Second-order bounds on the local spin of As in triplet BAs

BAs has a bond of 1.85 Å, with z pointing from B to As. Ĥ is the Coulomb Hamiltonian of 8 electrons (30 more are frozen) in 8 orbitals: 8σ² 9σ² 4π³ 10σ¹ of Hartree–Fock (ROHF) in cc-pVTZ, and the 3 virtual combinations closest to the STO-3G space. Its rounded integrals define a finite-basis problem, not the continuum one. Energies are in Eh, with totals counted from E(ROHF) = −2258.809 Eh. The spin-averaged Fock levels are 8σ −0.795 (69% on As), 9σ −0.474 (71% on As), 4π −0.320/−0.186, 10σ −0.190 (90% on B), 5π 0.177/0.190 and 11σ 0.509 (51% on As). Percentages are uncertified weights of orbitals on atoms and, below, of vectors in excitations i → a of the ROHF determinant (only the largest are listed).

ψ is the lowest of 592 ³B₂ states (in C₂v), and A is the local spin of As, S² of the electrons in its valence atomic orbitals. Operators are projected on these states. Atomic orbitals are the valence STO-3G functions, projected on the active orbitals and Löwdin-orthogonalized. Enclose ⟨A⟩ in ψ with a width quadratic in the error of the trial states φ: Ritz vectors in the Hartree–Fock determinant's Krylov spaces. A sharp floor under the second level may be used. Bounds are rounded outwards. Widths are taken from the printed bounds; other table entries, intermediate steps and diagnostics use unrounded values.

As exceptions, shares of the width and ratios quoted in the text come from the printed numbers. The bound s on the sine of φ's angle to ψ is rounded up.

On the ³B₂ states, verified factorizations give A₋ = 0 ≤ A ≤ A₊ = 6. The second ³B₂ level (56% 4π → 5π), rounded down, is β = 0.105. A verified Cholesky factorization of Ĥ − β plus a rank-one term proves that only ψ lies below it (this step needs the whole matrix, and is not timed below). Let E and a be the means in φ, r = (Ĥ − E)φ, σ = ‖r‖ and f = (A − a)φ. By Temple and Eckart, the sine of φ's angle to ψ is at most s = σ/√(σ² + (β − E)²).

For x ⊥ φ, subtracting [Ĥ, |x⟩⟨φ| − |φ⟩⟨x|] from A leaves ⟨A⟩ unchanged since ψ is an eigenstate (the hypervirial theorem). In φ, the mean becomes a′ = a − 2⟨r, x⟩ and the spread ρ = ‖f − Kx‖, where K is Ĥ − E projected off φ. Splitting ψ along and across φ then puts ⟨A⟩ between a′ ∓ 2sρ + s²(A∓ − a′ ∓ 2σ‖x‖), and solving Kx ≈ f removes the term linear in s.

Krylov 12 has E = −0.0667 and σ = 0.002741, so s = 0.002741/√(0.002741² + 0.1717²) ≈ 0.0160. It has a = 1.48104, ‖f‖ = 1.202 and ⟨r, f⟩ = −0.000283. On f, K has mean 0.52660 and root mean square 0.68182, so the best multiple is x = (0.52660/0.68182²) f = 1.13 f, with ρ = 1.202×√(1 − (0.52660/0.68182)²) ≈ 0.76. With x minimizing ρ among m vectors f, Kf, …:
m | ms | ρ | ‖x‖ | a′ | 2sρ | lower | upper
0 | – | 1.20 | 0 | 1.48104 | 0.0384 | 1.442 | 1.521
1 | 4 | 0.763 | 1.36 | 1.48168 | 0.0244 | 1.456 | 1.508
2 | 13 | 0.523 | 2.54 | 1.48272 | 0.0167 | 1.465 | 1.501
4 | 22 | 0.226 | 4.17 | 1.48442 | 0.00721 | 1.476 | 1.493
8 | 33 | 0.0434 | 4.78 | 1.48550 | 0.00139 | 1.4837 | 1.4881
16 | 51 | 0.00169 | 4.83 | 1.48576 | 5.38×10⁻⁵ | 1.4853 | 1.4870
32 | 79 | 1.15×10⁻⁶ | 4.83 | 1.48575 | 3.67×10⁻⁸ | 1.4853 | 1.4870

At m = 16 the bounds are 1.48576 − 5.38×10⁻⁵ − 0.000255×(1.486 + 0.026) and 1.48576 + 5.38×10⁻⁵ + 0.000255×(4.514 + 0.026). The two terms in ρ are then 6.3% of the width, against 97% at m = 0. The last x is 74% 4π → 5π, 7.3% 4π² → 5π² and 5.5% 9σ → 10σ, and its largest contribution to a′ − a is 0.0053 (4π → 5π).

Diagonalization gives 1.485766, from which these errors are counted. Each row uses the first m within 15% of its best width, and the last column divides its width by 0.226, the distance from ROHF's 1.260 to the uncertified true 1.486 (A₋ or A₊ marks a bound no better than that):
φ | dimension | σ | s | error of a | of the last a′ | width at m = 0 | m used | lower | upper | relative width
ROHF | 1 | 0.256 | 0.926 | −0.23 | 0.045 | 6.0 | 0 | A₋ | A₊ | 27
Krylov 2 | 2 | 0.115 | 0.590 | −0.11 | −0.0032 | 4.4 | 8 | 0.5 | 3.5 | 13
Krylov 4 | 4 | 0.0475 | 0.271 | −0.059 | −0.0014 | 1.8 | 8 | 1.31 | 1.88 | 2.5
Krylov 6 | 6 | 0.0239 | 0.139 | −0.027 | −0.00014 | 0.78 | 16 | 1.45 | 1.58 | 0.58
Krylov 8 | 8 | 0.0118 | 0.0684 | −0.010 | −2.3×10⁻⁶ | 0.37 | 16 | 1.478 | 1.508 | 0.13
Krylov 12 | 12 | 0.00274 | 0.0160 | −0.0047 | −1.3×10⁻⁵ | 0.079 | 16 | 1.4853 | 1.4870 | 0.0075
Krylov 16 | 16 | 0.000624 | 0.00364 | −0.0016 | −1.4×10⁻⁷ | 0.018 | 32 | 1.485746 | 1.485826 | 0.00035

For ROHF the commutator gains less than 15%. From Krylov 2 to Krylov 16, s falls 160-fold, the plain width 240-fold and the corrected one 38000-fold. The ROHF value, 1.2598228, is first excluded by Krylov 4, and Krylov 16 proves that correlation in this space raises ⟨A⟩ by 0.225923 to 0.226004.

Changing B–As from 1.85 Å, with new orbitals, Krylov 16 gives:
B–As | ROHF | range | s | m | ρ | a′ | lower | upper
1.60 Å | 1.2 | [0, 6] | 0.0017 | 32 | 3.8×10⁻⁷ | 1.385634 | 1.385630 | 1.385648
2.20 Å | 1.38 | [0, 6] | 0.018 | 32 | 1.4×10⁻⁵ | 1.7037 | 1.7032 | 1.7050
2.50 Å | 1.38 | [0, 6] | 0.040 | 32 | 7.0×10⁻⁵ | 1.8633 | 1.8602 | 1.8698
3.00 Å | 1.05 | [0, 6] | 0.29 | 16 | 0.027 | 2.06 | 1.82 | 2.45

So ⟨A⟩ rises at each step up to 2.50 Å.